Bosons with frustrated hopping on the hexagonal close-packed lattice at filling 1/4

Each site of the infinite hexagonal close-packed lattice holds any number of bosons, n = b†b. A site has 6 in-plane bonds and 6 interlayer bonds.
H = Σ_in-plane K_ij + 2 Σ_interlayer K_ij + Σ u_i, with K_ij = b_i†b_j + h.c. and u = 10n(n − 1).
Bound e, the lowest energy per site at mean density ⟨n⟩ = 1/4.

Bounds and percentage ranges are rounded outwards (lower ends down, upper ends up). Gaps and other percentages come from the printed numbers.

Anderson's bound writes H as a sum of overlapping cluster Hamiltonians h, each at least its lowest level. A chemical potential handles the density: replacing u by v = u + 18n shifts e by 4.5. Each h conserves N = Σ n, so small N can be diagonalized (levels at or near the minimum are rounded down, to certified floors). For the tail of large N, h is bounded by a sum of one-site floors, since ±K_ij ≤ n_i + n_j.
An in-plane bond has h = K₁₂ + (1/18)(v₁ + v₂). On |0, 2⟩, |1, 1⟩, |2, 0⟩ it is [28/9, √2, 0; √2, 2, √2; 0, √2, 28/9]. For N = 0…2 the lowest levels are 0, −0.0001, 0.48. For whole n the floor is (5/9)n² − (5/9)n ≥ 0 on each end, so h ≥ 0 for all N.
An interlayer bond has 2 times the h of an in-plane bond.
So e ≥ −4.5 + 3 × (−0.0001) + 3 × (−0.0002) ≥ −4.501.

Trial states bound e from above. The best Gutzwiller product of one-site states that was found has probabilities P(0), P(1), … ≈ 0.756, 0.239, 0.005, <0.001, … with |⟨b⟩| = 0.48; its phases are optimized over a 8-site cell. From its unrounded amplitudes, on-site energy 0.112 and hopping −1.579 give e ≤ −1.467. Products of clusters of 2 sites, holding 1/6 of the interlayer bonds, give −1.475. Those of 3 and 2 sites, holding 1/12 of the in-plane bonds and 5/24 of the interlayer bonds, give −1.474. Those of 4 sites, holding 1/6 of the in-plane bonds and 1/4 of the interlayer bonds, give −1.477.

In the table, a cluster's bonds first have equal weights within a class, each with its share of its ends. Then each u, n and bond gets its own weight. The chemical potential is optimized for every entry. Sectors up to the listed N are certified one by one. A 4-clique is four mutually bonded sites. Gaps from the reweighted bounds to −1.477 are relative to T = 1.58, the size of the hopping energy in the cluster product.
clusters | sites | N ≤ | states in the largest sector | e ≥ (equal) | e ≥ (reweighted) | gap | seconds
bonds | 2, 2 | 24 | 25 | −4.501 | −4.501 | 191% | 0.4
pairs of adjacent bonds of one class | 3, 3 | 4 | 15 | −4.501 | −4.501 | 191% | 0.1
triangles | 3, 3, 3 | 5 | 21 | −3.936 | −2.251 | 49% | 0.4
4-cliques | 4 | 9 | 220 | −2.251 | −1.751 | 17% | 0.5

Once averaged over the lattice's symmetries, a state has the same ⟨n⟩, ⟨u⟩ and ⟨K⟩ throughout each class, and reweighting exploits that. The optimum of the equally weighted 4-cliques has these uncertified averages:
part | averages | its best share of the class's u or K
α: 1 site of degree 3 | ⟨n⟩ = 0.50, ⟨u⟩ = 0.000 | 0.33
β: 3 sites of degree 3 | ⟨n⟩ = 0.13, ⟨u⟩ = 0.000 | 0.67
3 interlayer bonds α–β | ⟨K⟩ = −0.50 | 1.00
3 in-plane bonds β–β | ⟨K⟩ = 0.25 | 1.00
After reweighting, ⟨u⟩ = 0.000 on sites, ⟨K⟩ = −0.33 on interlayer bonds and ⟨K⟩ = 0.08 on in-plane bonds. Leaving the weights of n or of u unoptimized gives −2.251 or −1.751. With all weights free, also making equivalent sites agree on every P(n) up to n = 4 adds nothing visible. At the reweighted optimum (−1.751) the 4-site cluster has N = 0, 1 and 2 with weights 0.18, 0.64 and 0.18, and P(n) ≈ 0.750, 0.250, <0.001, … on a site of degree 3, against 0.755, 0.240, 0.005, <0.001, … in the cluster product. Thus −1.751 ≤ e ≤ −1.477, and the Gutzwiller bound is too high by 0.63% to 18% of T.

With the hopping scaled by s, using reweighted 4-cliques:
s | e ≥ | Gutzwiller e ≤ | its largest |⟨b⟩|
1/4 | −0.438 | −0.338 | 0.45
1/2 | −0.876 | −0.699 | 0.46
3/4 | −1.313 | −1.077 | 0.47
5/4 | −2.188 | −1.865 | 0.48
3/2 | −2.626 | −2.270 | 0.48
2 | −3.501 | −3.094 | 0.49
As e is concave in s, the true hopping energy at s = 1 is at least (−3.501 + 1.477)/1 = −2.024 and at most (−1.477 + 0.438)/0.75 < −1.385.